Weighted Anderson clusters for the spin-1 Heisenberg double comb with biquadratic exchange

Each cell n ∈ ℤ has spins aₙ, bₙ and cₙ of length 1 (ħ = 1), and

H = Σₙ [bₙ·bₙ₊₁ + aₙ·bₙ + bₙ·cₙ + (bₙ·bₙ₊₁)² + (aₙ·bₙ)² + (bₙ·cₙ)²].

Bound the ground-state energy per cell, e, by sharing each coupling among its copies in a finite cluster, equally and then optimally.

Gaps come from the printed, rounded bounds.

If the translates of K add up to H, then e is at least K's lowest level. All bounds are verified and rounded outwards. On the consecutive sites b₁, c₁, a₂, b₂ (written b₁…b₂), equal shares give

K = b₁·b₂ + a₂·b₂ + b₁·c₁ + (b₁·b₂)² + (a₂·b₂)² + (b₁·c₁)².

The sectors of K begin at 1.268 for total spin 0 (3 multiplets), 2 − √2 ≈ 0.5858 for 1 (6), 1.268 for 2 (6), 2.586 for 3 (3) and 6 for 4 (1). So e ≥ 0.585.

On a₁…b₂, equal shares give

K = b₁·b₂ + (1/2) [a₁·b₁ + a₂·b₂ + (a₁·b₁)² + (a₂·b₂)²] + b₁·c₁ + (b₁·b₂)² + (b₁·c₁)².

The lowest sectors of K begin at 1.029 for total spin 0 (6 multiplets), 0.9247 for 1 (15), 1.029 for 2 (15) and 1.809 for 3 (10). So e ≥ 0.924.

The lowest multiplet has ⟨a₁·b₁⟩ = −0.60 and ⟨a₂·b₂⟩ = −0.81; ⟨(a₁·b₁)²⟩ = 1.13 and ⟨(a₂·b₂)²⟩ = 1.06. To first order, moving part of a positive coupling to a copy with a higher mean raises the level. Optimizing and rounding gives

K = b₁·b₂ + a₁·b₁ + b₁·c₁ + (b₁·b₂)² + (a₁·b₁)² + (b₁·c₁)².

The lowest sectors of K begin at 1 for total spin 0, 1 for 1, 1 for 2, 2 for 3 and 2 for 4. So e ≥ 1. These shares leave a₂ out altogether.

Matrix-product states of bond dimension χ give e ≤ 1.815 (χ = 2), 1.312 (χ = 4), 1.216 (χ = 8), 1.178 (χ = 16) and 1.176 (χ = 32 to 48). For 8 of the 13 clusters tried, picked by their results, the table has the lower bound with equal shares, that level's total spin, and the bound with optimized shares. A gap is the distance to 1.176 as a fraction of that bound's depth below the infinite-temperature energy of 4.

cluster | spins | states | equal shares | total spin | gap | optimized | gap | time
b₁…b₂ | 4 | 81 | 0.585 | 1 | 21% | 0.585 | 21% | 0.02 s
a₁…b₂ | 5 | 243 | 0.924 | 1 | 8.9% | 1 | 6.2% | 0.03 s
a₁…c₂ | 6 | 729 | 1 | 0 | 6.2% | 1 | 6.2% | 0.02 s
a₁…a₃ | 7 | 2187 | 0.99999 | 1 | 6.2% | 0.99999 | 6.2% | 0.04 s
b₁…b₃ | 7 | 2187 | 1.082 | degenerate | 3.3% | 1.158 | 0.64% | 0.4 s
c₁…c₃ | 7 | 2187 | 0.99999 | 1 | 6.2% | 0.99999 | 6.2% | 0.03 s
b₁…c₃ | 8 | 6561 | 1.080 | 1 | 3.4% | 1.161 | 0.53% | 1 s
a₁…c₃ | 9 | 19683 | 1.091 | 0 | 3.0% | 1.161 | 0.53% | 9 s

So 1.161 ≤ e ≤ 1.176. The lower bound comes from the row a₁…c₃, whose shares are listed below. Optimized, b₁…b₃ already beats the 1.091 of nine spins with equal shares. On b₁…b₃ optimizing gains 0.076. With the rest kept equal, reweighting bₙ·bₙ₊₁, aₙ·bₙ and bₙ·cₙ alone recovers 75% of the unrounded gain; (bₙ·bₙ₊₁)², (aₙ·bₙ)² and (bₙ·cₙ)² alone, 9% (separate gains need not add up).

On a₁…c₃, the rounded shares below, listed from left to right, prove e ≥ 1.161. At the optimum, some state of the lowest level gives all copies of a term one mean. The means are uncertified.

term | copies' means at equal shares | new shares | common mean at the optimum | trial state
bₙ·bₙ₊₁ | −0.36, −0.36 | 0.5, 0.5 | −0.264 | −0.239
aₙ·bₙ | −0.93, −0.87, −0.93 | 0.03, 0.94, 0.03 | −0.932 | −0.940
bₙ·cₙ | −0.93, −0.87, −0.93 | 0.03, 0.94, 0.03 | −0.932 | −0.940
(bₙ·bₙ₊₁)² | 1.21, 1.21 | 0.5, 0.5 | 1.245 | 1.254
(aₙ·bₙ)² | 1.02, 1.04, 1.02 | 0.02, 0.95, 0.03 | 1.023 | 1.020
(bₙ·cₙ)² | 1.02, 1.04, 1.02 | 0.02, 0.95, 0.03 | 1.023 | 1.020

With coupling J on (bₙ·bₙ₊₁)², (aₙ·bₙ)² and (bₙ·cₙ)², the cluster a₁…b₂ has these rounded best shares. The upper bounds use χ ≤ 16.

J | equal-share bound | shares of aₙ·bₙ | (aₙ·bₙ)² | e ≥ | e ≤
0.25 | −2.322 | 1, 0 | 0.25, 0 | −2.25 | −2.026
0.5 | −0.833 | 1, 0 | 0.5, 0 | −0.725 | −0.541
1.5 | 2.503 | 1, 0 | 1.5, 0 | 2.584 | 2.790
2 | 4.044 | 1, 0 | 2, 0 | 4.127 | 4.362